Sturmian bounds for Li₂H₃⁸⁺ as a piece of the face-centred cubic lattice

Nuclei 1–5, of charges 1, 1, 1, 3, 3, are fixed at (0,1,0), (1,0,0), (1,2,0), (2,1,0) and (3,1,1), in units of 1.2/√2. An electron in ℝ³, at distances r₁, …, r₅ from them, has H = −½Δ − 1/r₁ − 1/r₂ − 1/r₃ − 3/r₄ − 3/r₅ in atomic units. We enclose its ground energy E.

Bounds are rounded outwards (lower ones down, upper ones up), and the ratios Mv/v up for E's lower bound and down for its upper one. Gaps and percentages of −E come from the printed bounds.

The point group Cs makes the sites within {2,3} equivalent. The table gives the distances Rᵢⱼ, the potential of the other charges Zⱼ, and ⟨H⟩ (rounded up) in each nucleus's own 1s orbital. Distances, overlaps and matrices are shown rounded, but used unrounded.
site | to 1 | to 2 | to 3 | to 4 | to 5 | Σ Zⱼ/Rᵢⱼ | 1s energy
1 | 0 | 1.2 | 1.2 | 1.70 | 2.68 | 4.55 | −4.54
2 | 1.2 | 0 | 1.70 | 1.2 | 2.08 | 5.37 | −5.07
4 | 1.70 | 1.2 | 1.2 | 0 | 1.2 | 4.76 | −9.24
5 | 2.68 | 2.08 | 2.08 | 1.2 | 0 | 3.83 | −8.32
Site 4 gives E ≤ −9.24, and merging all 9 units of charge gives E ≥ −40.5.

In the inner product of −½Δ + k²/2, k/rᵢ = Σₙ Pᵢₙ/n, where Pᵢₙ projects on the n² Sturmians of shell n about site i (hydrogen orbitals, all with exponent k). So H ≥ −k²/2 exactly when K = Σ ZᵢPᵢₙ/n is at most k (Birman–Schwinger). Past shell N, replacing 1/n by 1/(N+1) raises K and gives a lower bound on E, while replacing it by 0 gives an upper bound. As Σₙ Pᵢₙ = 1, either leaves a finite matrix.

For N = 1, K ≤ 4.5 + ½Σ ZᵢPᵢ₁, and that sum's nonzero eigenvalues are those of Mᵢⱼ = S(Rᵢⱼ)Zⱼ, with the overlap S(R) = (1+kR)e^(−kR). For a positive v, the top one lies between the least and greatest (Mv)ᵢ/vᵢ (Collatz–Wielandt). At k = 6.1, S(1.2) = 0.0055 and the rest are under 0.0005. With v = 1 the greatest ratio is 3.028. So K ≤ 4.5 + 3.028/2 ≤ 6.1, and E ≥ −18.605.
For the upper bound, K ≥ Σ ZᵢPᵢ₁. At k = 3.25, S(1.2) = 0.099, S(1.70) = 0.026, S(2.08) = 0.0090 and S(2.68) = 0.0016. Here are M, with its columns summed over equivalent sites, and a v:
M | 1 | 2,3 | 4 | 5 | v | Mv/v
1 | 1 | 0.198 | 0.079 | 0.005 | 0 | –
2 | 0.099 | 1.026 | 0.298 | 0.027 | 0 | –
4 | 0.026 | 0.198 | 3 | 0.298 | 1 | 3.297
5 | 0.002 | 0.018 | 0.298 | 3 | 1 | 3.297
So K reaches 3.297 ≥ 3.25, and E ≤ −5.28125.

More shells, with k tuned, give these bounds in interval arithmetic. Only functions invariant under Cs are needed, as the ground state is positive.
N | functions | tail 9/(N+1) | lower | upper | gap/(−E) | time
1 | 4 | 9/2 | −18.1 | −5.4 | 135% | 20 ms
2 | 17 | 3 | −12.8 | −6.3 | 69% | 10 ms
3 | 44 | 9/4 | −10.8 | −7.6 | 34% | 20 ms
4 | 90 | 9/5 | −10.1 | −8.5 | 17% | 20 ms
6 | 259 | 9/7 | −9.64 | −9.17 | 5.0% | 50 ms
8 | 564 | 1 | −9.54 | −9.32 | 2.3% | 0.2 s
12 | 1742 | 9/13 | −9.481 | −9.405 | 0.81% | 3.0 s
From N = 8 to 12 the gap falls like N^−2.6. The upper bound passes site 4's −9.24 by N = 8. An uncertified Ritz calculation in 269 Gaussians gives −9.452.

A cut only misprices the weight beyond it. Here, uncertified, are the N = 12 trial state's weights ⟨Pᵢₙ⟩ in percent, the Gaussians' ⟨1/rᵢ⟩ = −∂E/∂Zᵢ, and the same derivative of the N = 2 lower bound.
site | n=1 | 2 | 3 | 4 | 5 | 6 | 7 | n>7 | ⟨1/rᵢ⟩ | at N=2
1 | 0.1 | 0.6 | 4.3 | 15.2 | 26.2 | 21.3 | 10.0 | 22.3 | 0.550 | 1.60
2 | 0.7 | 5.5 | 21.1 | 32.4 | 18.4 | 6.3 | 3.8 | 11.8 | 0.768 | 1.61
4 | 72.4 | 15.3 | 5.2 | 3.5 | 1.2 | 0.7 | 0.4 | 1.3 | 2.61 | 3.32
5 | 15.8 | 12.6 | 22.1 | 24.0 | 10.7 | 4.5 | 2.6 | 7.7 | 1.24 | 3.16
So ⟨−½Δ⟩ ≈ −9.452 + 0.550 + 2×0.768 + 3×2.61 + 3×1.24 ≈ 4.2. Cutting only some sites from 8 shells to 2 drops the lower bound from −9.537 to −10.55 for {5} (11% of −E), −10.34 for {2,3} (8.5%), −10.08 for {1} (5.8%) and −9.944 for {4} (4.3%).

Changing the charge of {5}, at N = 8:
charge | E
0.75 | [−7.48, −7.31]
1.5 | [−8.10, −7.92]
2.25 | [−8.76, −8.57]
3 | [−9.54, −9.32]
3.75 | [−11.35, −10.69]
4.5 | [−14.6, −13.2]
E is concave in it, with slope −⟨1/r₅⟩. So the chords from 3 to 0.75 and 3.75 prove 0.81 ≤ ⟨1/r₅⟩ ≤ 2.71.